The π population of C4 in isoquinoline from energy bounds alone

Isoquinoline, C₉H₇N, has the SMILES c1ccc2cnccc2c1, whose order numbers its heavy atoms. It is held planar, with these (y, z) in Å: C1 (0.61, −2.25), C2 (−0.81, −2.22), C3 (−1.48, −1.02), C4 (−0.76, 0.20), C5 (−1.40, 1.47), N6 (−0.76, 2.63), C7 (0.60, 2.59), C8 (1.34, 1.43), C9 (0.67, 0.18), C10 (1.34, −1.08). Hydrogens lie on the outer bisectors, with C–H = 1.09 Å. Ĥ is the Coulomb Hamiltonian of 6 of its 10 valence π electrons (62 electrons in all are frozen) in 8 orbitals: π₃² π₄² π₅² of Hartree–Fock (RHF) in 6-31G, and the 5 virtual π combinations closest to the STO-3G space. Its rounded integrals define a finite-basis problem, not the continuum one. Energies are in mEh, with totals counted from E(RHF) = −399.189 Eh. The Fock levels are π₃ −402 (22% on C8), π₄ −347 (25% on C4), π₅ −303 (19% on C10), π₆ 149 (22% on C5), π₇ 188, π₈ 275, π₉ 351 and π₁₀ 486 (19% each on C4 and C9). Percentages are uncertified weights of orbitals on atoms and, below, of vectors in excitations i → a of the RHF determinant (only the largest are listed).

ψ is the lowest of 1176 ¹A′ states (in Cs), and A is the π population of C4, the number of electrons in its atomic orbital. Operators are projected on these states. Atomic orbitals are the valence STO-3G functions, projected on all valence π orbitals, inactive ones included, and Löwdin-orthogonalized. Enclose ⟨A⟩ in ψ from the concavity of the lowest energy of Ĥ + λA, using a sharp floor under the second level and these trial states, found anew at each λ in fixed orbitals: configuration interaction truncated by excitation rank. Bounds are rounded outwards. Widths are taken from the printed bounds; other table entries, intermediate steps and diagnostics use unrounded values.

As exceptions, the worked example's bounds on ⟨A⟩, its δ, each λ* and ratios quoted in the text come from the printed numbers. The Ritz bound U is rounded up, and Temple's L down.

Shell by shell, RHF gives 0.3742 (frozen electrons) + 2×0.0662 (π₃) + 2×0.2476 (π₄) + 2×0.0074 (π₅) ≈ 1.02. A's spectrum lies between A₋ = 0.37 and A₊ = 2. With ψ as a trial state, the lowest ¹A′ level of Ĥ + λ(A − 1.02) obeys E₀(λ) ≤ E₀(0) + λ(⟨A⟩ − 1.02). So ⟨A⟩ is enclosed by a Ritz bound U ≥ E₀(0) and Temple's L = E − σ²/(β − E) ≤ E₀(±λ), where E and σ are a trial state's mean energy and spread. β is the second level (at λ = 0, 37% π₅ → π₇) rounded down, and is proved by an untimed Cholesky factorization after lifting the lowest state. λ is in mEh.

CISDT (466 functions) has U = −55.2. At λ = 200, L = −79.59 − 55.758²/(162 + 79.59) ≈ −92.5, so ⟨A⟩ ≥ 1.02 + (−92.5 + 55.2)/200 ≈ 0.83. At λ = −200, L = −76.64 − 51.617²/(164 + 76.64) ≈ −87.8, so ⟨A⟩ ≤ 1.02 + (−55.2 + 87.8)/200 ≈ 1.19.
λ | E | σ | β | L | ⟨A⟩
−1000 | −539.0 | 81.2 | −372 | −578.5 | ≤ 1.55
−500 | −192.9 | 45.6 | 17 | −202.9 | ≤ 1.32
−200 | −76.6 | 51.6 | 164 | −87.8 | ≤ 1.19
−100 | −60.0 | 55.1 | 186 | −72.4 | ≤ 1.20
−50 | −56.1 | 56.2 | 191 | −68.9 | ≤ 1.30
0 | −55.2 | 56.7 | 192 | −68.3 | –
50 | −57.2 | 56.8 | 190 | −70.4 | ≥ 0.71
100 | −62.1 | 56.6 | 184 | −75.1 | ≥ 0.82
200 | −79.6 | 55.8 | 162 | −92.5 | ≥ 0.83
500 | −181.7 | 59.3 | 39 | −197.7 | ≥ 0.73
1000 | −437.5 | 84.6 | −245 | −474.7 | ≥ 0.60

Summed over excited states, the uncertified curvature −E₀″(0) is χ = 2×0.229²/375 (61% π₄ → π₇) + 2×0.153²/397 (34% π₅ → π₉) + 2×0.158²/462 (23% π₄ → π₈) + 2×0.140²/520 (21% π₄ → π₁₀) + … ≈ 0.00115. If the uncertainty δ = U − L(0) = 13.1 and χ stayed constant, ±λ would give a width of 2δ/λ + χλ, which is least, 0.35, at λ* = √(26.2/0.00115) ≈ 150. Of the actual 0.36, rounding aside, about 65% comes from curvature, 29% from the errors of L and the rest from the error of U.

For each trial space, trying round λ in a range set by λ*, the excitation gap and A's spread, and with the width in units of 0.00826, the distance from RHF's 1.01650 to the uncertified true 1.00824:
trial | dimension | ms each | δ | λ* | best λ tried | lower | upper | width
RHF | 1 | <0.1 | 250 | 660 | ±200 | A₋ | A₊ | 200
CISD | 136 | 1 | 20 | 190 | ±200 | 0.75 | 1.27 | 63
CISDT | 466 | 11 | 13 | 150 | ±200 | 0.83 | 1.19 | 44
CISDTQ | 901 | 72 | 0.44 | 28 | ±20 | 0.974 | 1.042 | 8.2
CISDTQ5 | 1126 | 140 | 0.16 | 17 | ±20 | 0.988 | 1.028 | 4.8

From CISDT to CISDTQ5, δ shrinks 81-fold and the width 9.0-fold. Of the uncertified shift, −0.00826, changes of occupation (chiefly π₃ −0.040, π₄ −0.047, π₅ −0.064, π₆ +0.057 and π₇ +0.044) supply −0.00175. The other −0.00651 is off-diagonal, A_pq times the density matrix, with its largest terms from π₄–π₇ (2×0.207×(−0.00707) ≈ −0.0029), π₄–π₁₀ (2×0.217×(−0.00312) ≈ −0.0014) and π₃–π₁₀ (2×0.112×(−0.00511) ≈ −0.0011).